Relaxation rate of a birth–death process with mate-limited reproduction

A count n = 0, 1, 2, … rises by one at rate b(n) = 40/(n + 3) + 0.25n²/(n + 6) (self-repressed production + mate-limited reproduction) and falls by one at rate d(n) = 2n (decay). Bound the generator's gap Δ, with no cut-off on n.

Bounds are rounded outwards (lower ones down, upper ones up), and the constant B in Hardy's inequality is rounded up. Percentages come from the printed bounds.

For any observable f, the differences f(n+1) − f(n) decay under a tridiagonal matrix whose row n is −d(n), a(n) = b(n) + d(n+1), −b(n+1). Constants drop out, so its lowest level is Δ. A positive trial vector with successive ratios v(n) gives Chen's Barta-type bound Δ ≥ inf κ(n), κ = a(n) − d(n)/v(n−1) − b(n+1)v(n).
With v = 1, κ = (7n⁴ + 140n³ + 1211n² + 5482n + 10680)/[4(n + 4)(n + 7)(n + 6)(n + 3)], and runs 445/84, 219/56, 77/24, 2.80, 2.55, 235/99, …. Its infimum is the limit n → ∞, so Δ ≥ 7/4.
With v = 10/9, κ = (31n⁵ + 960n⁴ + 10315n³ + 56930n² + 199044n + 379440)/[180(n + 4)(n + 7)(n + 6)(n + 3)], and runs 4.18, 3.21, 2.84, 2.72, 2.73, 2.80, …. Its least value is at n = 3, so Δ ≥ 2.72.

From π(n+1)/π(n) = b(n)/d(n+1), the equilibrium π runs 0.011, 0.077, 0.192, 0.260, 0.225, 0.138, 0.064, 0.024, 0.0073, …, with median 3. Hardy's inequality gives Δ ≥ 1/(4B), where B is the largest product of a tail's probability and the resistance Σ1/(πb) between it and the median. From the unrounded π, the largest on each side are 0.2801 × 0.6407 for n ≤ 2 and 0.2348 × 1.283 for n ≥ 5. So Δ ≥ 1/(4 × 0.302) ≥ 0.827.

To force κ ≥ x, take p(n) = b(n+1)v(n) from the pivots p(n) = a(n) − x − b(n)d(n)/p(n−1). Long values of b, d and a are shown to five digits, but used unrounded:
n | b | d | a | p at x = 2.83, rounded down | at 2.84, up
0 | 40/3 | 0 | 46/3 | 12.5 | 12.5
1 | 281/28 | 2 | 393/28 | 9.6 | 9.59
2 | 8.125 | 4 | 14.125 | 7.909 | 7.897
3 | 83/12 | 6 | 179/12 | 6.839 | 6.822
4 | 214/35 | 8 | 564/35 | 6.132 | 6.105
5 | 245/44 | 10 | 773/44 | 5.657 | 5.608
6 | 187/36 | 12 | 691/36 | 5.345 | 5.24
7 | 257/52 | 14 | 1089/52 | 5.167 | 4.898
8 | 368/77 | 16 | 1754/77 | 5.15 | 4.328
9 | 281/60 | 18 | 1481/60 | 5.484 | 2.366
10 | 965/208 | 20 | 5541/208 | 6.889 | −15.41
11 | 2207/476 | 22 | 28.637 | – | –
As p(10) ≥ (4/3)b(11), continue with v = 4/3. Then κ(11 + j) − 2.83 ≥ (125j⁵ + 9176j⁴ + 261739j³ + 3605756j² + 23793524j + 59459760)/[300(j + 17)(j + 18)(j + 14)(j + 15)] ≥ 0, so Δ ≥ 2.83. The pivot −15.41 shows that a finite block has a level at or below 2.84, so Δ ≤ 2.84.

The same two tests, with x optimized:
pivots kept | tail v | Δ ≥ | Δ ≤ | width over the best upper bound | seconds
2 | 10/9 | 2.72 | 10.2 | 264% | 0.2
4 | 8/7 | 2.750 | 5.17 | 85% | 0.2
6 | 11/10 | 2.819 | 3.44 | 22% | 0.2
9 | 11/10 | 2.8303 | 2.870 | 1.4% | 0.2
11 | 11/10 | 2.83225 | 2.8356 | 0.12% | 0.2
13 | 21/20 | 2.83244 | 2.83262 | 0.0064% | 0.2
15 | 21/20 | 2.83244 | 2.83246 | <0.001% | 0.2

So 2.83244 ≤ Δ ≤ 2.83246, a width of under 0.001% of the upper bound. Hardy reaches 29% of that bound, and v = 10/9 reaches 96%. The test function n has ⟨b⟩/Var n ≈ 6.92/2.40, about 1.02 times that bound (uncertified).